A renormalized lower bound for a spin-½ chain with XXZ, ZXX, YYZ and ZYY terms

Each site n ∈ ℤ has a spin ½, with Pauli matrices Xₙ, Yₙ, Zₙ, and

H = Σₙ [XₙXₙ₊₁Zₙ₊₂ + ZₙXₙ₊₁Xₙ₊₂ + 0.25 (YₙYₙ₊₁Zₙ₊₂ + ZₙYₙ₊₁Yₙ₊₂)].

Bound the ground-state energy per site, e, by consistent marginals that a matrix-product tensor compresses.

Bounds are rounded outwards (lower ones down, upper ones up). Gaps come from the printed numbers.

Take the matrix-product state with A(↑) = [[−5, 5], [−5, 4]] and A(↓) = [[10, 4], [−4, 4]]. On the entries 11, 12, 22 of a symmetric M, its transfer map M → ΣAMAᵀ is [[125, 30, 41], [−15, −21, 36], [41, −72, 32]], with leading eigenvalue 140.48. Contracting with the left and right fixed points [[0.723, 0.005], [0.005, 0.277]] and [[0.723, −0.005], [−0.005, 0.277]] (shown rounded) gives ⟨XₙXₙ₊₁Zₙ₊₂⟩ = −0.4176, ⟨ZₙXₙ₊₁Xₙ₊₂⟩ = −0.4176, ⟨YₙYₙ₊₁Zₙ₊₂⟩ = −0.4044 and ⟨ZₙYₙ₊₁Yₙ₊₂⟩ = −0.4044, so e ≤ −1.037. Bond dimension χ = 48 gives e ≤ −1.140. The best product state found has −0.770, which puts the correlation energy at about 0.370. Gaps to −1.140, in brackets below, are fractions of that.

Minimizing the energy over density matrices of a window whose left and right marginals agree gives e ≥ −2.062 on 3 sites (249%), −1.555 on 4 (112%), −1.265 on 5 (34%), −1.247 on 6 (29%), −1.198 on 7 (16%) and −1.181 on 8 (11%), the last in 12 s.

Beyond six sites, keep only ω = (1⊗W⊗1)ρ(1⊗W⊗1)ᵀ, of side 4χ², where W sends the inner spins to the product of their matrices: ↑↑ → [[0, −5], [5, −9]], ↑↓ → [[−70, 0], [−66, −4]], ↓↑ → [[−70, 66], [0, −4]], ↓↓ → [[84, 56], [−56, 0]], and so on. If R and L multiply in one more spin's matrix on the right and on the left, the next length's ω′ ⪰ 0 has tr_right ω′ = (1⊗R)ω(1⊗R)ᵀ and tr_left ω′ = (L⊗1)ω(L⊗1)ᵀ. The state is also averaged over the rotation by π about z, which the six-site ρ must respect. The true state meets all these conditions whatever the tensor, so each entry below is a lower bound on e. A column ends when it stalls, closes the gap or grows costly.

sites | side of ρ | the tensor above | a χ = 3 tensor with energy −1.079 | a χ = 4 tensor with energy −1.116
8 | 256 | −1.246 (29%), 0.2 s | −1.213 (20%), 0.5 s | −1.189 (13%), 3 s
12 | 4096 | −1.245 (28%), 0.3 s | −1.212 (19%), 2 s | −1.183 (12%), 9 s
16 | 65536 | not run | not run | −1.183 (12%), 18 s

With χ = 2, 3 or 4, compression by these tensors does no better than eight full sites. A random χ = 2 tensor gives −1.244 (28%) on 12 sites, which beats the tensor above there. Altogether −1.181 ≤ e ≤ −1.140. The lower bound comes from the uncompressed window of eight sites, and the upper from the state with χ = 48, by separate certificates that are not printed.

uncertified mean | optimum on 16 sites, χ = 4 | a trial state of large χ
XₙXₙ₊₁Zₙ₊₂ | −0.5029 | −0.4857
ZₙXₙ₊₁Xₙ₊₂ | −0.5029 | −0.4857
YₙYₙ₊₁Zₙ₊₂ | −0.3537 | −0.3378
ZₙYₙ₊₁Yₙ₊₂ | −0.3537 | −0.3378